Is the CCSD density matrix that of any state? Phosphorus trifluoride (PF₃) with P–F at 3.2 Å, (6e, 6o)

The model geometry is C3v, with these bond lengths in Å: each P–F 1.60. Angle: F1–P–F2 97°. From there P–F1, P–F2 and P–F3 are set to 3.2 Å, the pieces moving rigidly. H is the Coulomb Hamiltonian of 6 electrons in the 6 natural orbitals of a ¹A′ CASSCF/cc-pVDZ solution, with 18 inner orbitals (12 a′, 6 a″) kept full. This finite model is defined by its integrals in double precision, and its lower bounds say nothing about the continuum.

Orbitals (Cs labels; main atomic weights):
1 (a′): σ(P–F1); P 3p 46%, F1 2p 36%
2 (a″): σ(P–F2, P–F3); F2/F3 2p 54%, P 3p 46%
3 (a′): σ(P–F); F 2p 53%, P 3p 47%
4 (a′): σ*(P–F); P 3p 53%, F 2p 46%
5 (a′): σ*(P–F1); P 3p 54%, F1 2p 31%
6 (a″): σ*(P–F2, P–F3); P 3p 54%, F2/F3 2p 46%

The determinant Φ with occupations |222000⟩ lies at −638.2139 hartree. E is H's lowest singlet eigenvalue, in millihartree (mEh) from there, and −E will be called the correlation energy. Which positivity conditions do the CCSD moments break, and does that take the CCSD energy below E?

Energy bounds are rounded outwards (lower ones down, upper ones up), and the Hartree–Fock, MP2, CCSD and CCSD(T) energies towards E. The bounds' gaps, and the percentages that follow, come from the printed numbers.

⟨H⟩ is linear in the one- and two-electron density matrices (the moments), so its minimum under conditions that every state obeys is a lower bound, here certified in interval arithmetic. The minimizing moments are called the optimum. With annihilators a, occupations n = a†a and their total N, ⟨B†B⟩ ≥ 0 for any linear combination B of monomials aa (D), a†a† (Q) or a†a (G). For aaa (T1) or a†aa (T2), the three-electron terms cancel in ⟨B†B + BB†⟩ ≥ 0. The moments are spin-invariant, and obey the sum rules ⟨X(N − 6)⟩ = ⟨XS_z⟩ = 0 for X = 1 or a†a.

Full CI (95 ¹A′ functions) gives a state Ψ with the leading weights |222000⟩ 0.143, |121110⟩ 0.101, |211101⟩ 0.101, |112011⟩ 0.088, |220200⟩ 0.076, |022020⟩ 0.072. Ψ proves E ≤ −615.390 and is numerically exact, so a lower bound's gap to that is its own slack. MP2, CCSD (iterated from the CISD amplitudes) and CCSD(T) are floating-point values for the same H, on the restricted Hartree–Fock solution that Φ relaxes to. Its HOMO–LUMO gap is 0.23 hartree. In mEh from Φ, it lies at −34.705, MP2 at −441.623, CCSD at −827.257 and CCSD(T) at −818.561.

The CCSD moments are symmetrized matrix elements between its left (Λ) and right states. They obey the sum rules and give its energy, but since the two states differ, squares need not be positive. Like the optima, they are uncertified. In this selection, n with no arrow counts both spins, and S is an orbital's spin.
rounded mean of | Ψ | CCSD | DQG+T1+T2 | DQG
n₁, n₂ | 1.187 | 0.700 | 1.188 | 1.242
n₃ | 1.158 | 0.647 | 1.163 | 1.209
n₄ | 0.842 | 1.350 | 0.837 | 0.791
n₅, n₆ | 0.813 | 1.302 | 0.812 | 0.758
a†₅↑a†₅↓a₁↓a₁↑ | −0.332 | −0.536 | −0.331 | −0.366
a†₄↑a†₄↓a₃↓a₃↑ | −0.328 | −0.754 | −0.326 | −0.324
a†₅↑a†₅↓a₃↓a₃↑ | −0.014 | 0.478 | −0.017 | −0.078
S₁·S₃ | −0.087 | −0.036 | −0.090 | −0.115
S₃·S₄ | 0.079 | 0.284 | 0.080 | 0.079

An eigenvalue is the least value of a condition's mean square over B with coefficients of norm 1. For the CCSD moments:
condition | eigenvalue | its operator B
D | −0.81 | 0.65 a₃↓a₃↑ + 0.51 a₄↓a₄↑ − 0.29 a₅↓a₅↑ − 0.29 a₆↓a₆↑ − 0.27 a₁↓a₁↑ + …
Q | −0.81 | 0.61 a†₄↑a†₄↓ + 0.53 a†₃↑a†₃↓ − 0.31 a†₅↑a†₅↓ − 0.31 a†₆↑a†₆↓ − 0.27 a†₁↑a†₁↓ + …
G | −2.5 | 0.34 n₃↑ + 0.34 n₃↓ + 0.33 n₁↑ + 0.33 n₁↓ + 0.33 n₂↑ + …
T1 | −1.4 | 0.56 a₅↓a₅↑a₄↑ + 0.56 a₆↓a₆↑a₄↑ − 0.46 a₄↑a₃↓a₃↑ + 0.15 a₅↑a₁↓a₁↑ − 0.15 a₆↑a₂↓a₁↑ + …
T2 | −3.1 | 0.30 n₃↑a₅↑ + 0.28 n₁↑a₅↑ + 0.28 n₂↑a₅↑ + 0.28 n₃↓a₅↑ + 0.28 n₁↓a₅↑ + …

CCSD violates D, for example on orbitals 3 [σ(P–F)] and 4 [σ*(P–F)]. Take B₁ = a₄↓a₄↑ and B₂ = a₃↓a₃↑.
rounded mean of | Ψ | CCSD
B₁†B₁ = n₄↑n₄↓ | 0.260 | 0.357
B₂†B₂ = n₃↑n₃↓ | 0.418 | 0.005
B₁†B₂ = a†₄↑a†₄↓a₃↓a₃↑ | −0.328 | −0.754
In the last column the cross term's size exceeds the Cauchy–Schwarz limit √(0.357×0.005) = 0.042. For B = B₁ + B₂, ⟨B†B⟩ = 0.357 + 0.005 − 2×0.754 = −1.146, against 0.022 in Ψ.

CCSD violates Q, for example on orbitals 3 [σ(P–F)] and 4 [σ*(P–F)]. Take B₁ = a†₃↑a†₃↓ and B₂ = a†₄↑a†₄↓.
rounded mean of | Ψ | CCSD
B₁†B₁ = (1−n₃↑)(1−n₃↓) = 1 − n₃↑ − n₃↓ + n₃↑n₃↓ | 0.260 | 0.358
B₂†B₂ = (1−n₄↑)(1−n₄↓) = 1 − n₄↑ − n₄↓ + n₄↑n₄↓ | 0.418 | 0.007
B₁†B₂ = a₃↓a₃↑a†₄↑a†₄↓ = a†₄↑a†₄↓a₃↓a₃↑ | −0.328 | −0.754
In the last column the cross term's size exceeds the Cauchy–Schwarz limit √(0.358×0.007) = 0.050. For B = B₁ + B₂, ⟨B†B⟩ = 0.358 + 0.007 − 2×0.754 = −1.143, against 0.022 in Ψ.

CCSD violates G, for example on orbitals 1 [σ(P–F1)], 2 [σ(P–F2, P–F3)], 5 [σ*(P–F1)] and 6 [σ*(P–F2, P–F3)]. Take B₁ = a†₁↑a₆↑ and B₂ = a†₅↓a₂↓.
rounded mean of | Ψ | CCSD
B₁†B₁ = (1−n₁↑)n₆↑ = n₆↑ − n₁↑n₆↑ | 0.192 | 0.222
B₂†B₂ = n₂↓(1−n₅↓) = n₂↓ − n₂↓n₅↓ | 0.380 | −0.079
B₁†B₂ = a†₆↑a₁↑a†₅↓a₂↓ = −a†₅↓a†₆↑a₂↓a₁↑ | −0.213 | −0.596
The last column's −0.079 for B₂ is already impossible, and the cross term makes it worse. For B = B₁ + B₂, ⟨B†B⟩ = 0.222 − 0.079 − 2×0.596 = −1.049, against 0.146 in Ψ.

CCSD violates T1, for example on orbitals 1 [σ(P–F1)], 2 [σ(P–F2, P–F3)] and 3 [σ(P–F)]. For B = a₃↑a₂↑a₁↑ (braces are anticommutators), {B†, B} = n₁↑n₂↑n₃↑ + (1−n₁↑)(1−n₂↑)(1−n₃↑) = 1 − n₁↑ − n₂↑ − n₃↑ + n₁↑n₂↑ + n₁↑n₃↑ + n₂↑n₃↑ has the mean 0.208 in Ψ, but −0.791 in CCSD.

CCSD violates T2, for example on orbitals 3 [σ(P–F)], 5 [σ*(P–F1)] and 6 [σ*(P–F2, P–F3)]. For B = a†₃↓a₆↑a₅↑, {B†, B} = (1−n₃↓)n₅↑n₆↑ + n₃↓(1−n₅↑)(1−n₆↑) = n₃↓ − n₃↓n₅↑ − n₃↓n₆↑ + n₅↑n₆↑ has the mean 0.218 in Ψ, but −1.111 in CCSD.

The lower bounds L are:
conditions | L | gap over −E | seconds
DQ | −1077.515 | 75% | 0.05
DQG | −620.340 | 0.80% | 0.1
DQG+T1 | −615.884 | 0.080% | 0.2
DQG+T1+T2 | −615.502 | 0.018% | 0.7
Each comes with an identity ⟨H⟩ − L = a sum of squares, which holds for any moments that obey the sum rules. Split by condition, the certificates found give, in mEh:
certificate | moments | D | Q | G | T1 | T2 | rounding | ⟨H⟩ − L
DQ | Ψ | 229.814 | 232.310 | – | – | – | 0.001 | 462.125
DQ | CCSD | 134.597 | 115.660 | – | – | – | 0.001 | 250.258
DQG | Ψ | 0.276 | 0.228 | 4.444 | – | – | 0.002 | 4.950
DQG | CCSD | −27.361 | −76.395 | −103.162 | – | – | 0.001 | −206.917
DQG+T1 | Ψ | 0.059 | 0.089 | 0.012 | 0.333 | – | 0.001 | 0.494
DQG+T1 | CCSD | −30.501 | −137.232 | −25.921 | −17.721 | – | 0.002 | −211.373
DQG+T1+T2 | Ψ | 0.003 | 0.002 | 0.006 | 0.001 | 0.100 | 0.000 | 0.112
DQG+T1+T2 | CCSD | −15.043 | −125.893 | −15.015 | 0.084 | −55.888 | 0.000 | −211.755

DQG already shows that CCSD is below E, and DQG+T1+T2 puts it at least 211.755 mEh below (about 34% of −E). The most negative term of the DQG certificate is from G. DQG already shows that CCSD(T) is below E, and DQG+T1+T2 puts it at least 203.059 mEh below (about 33% of −E). MP2 is at least 173.767 mEh above E (about 28% of −E).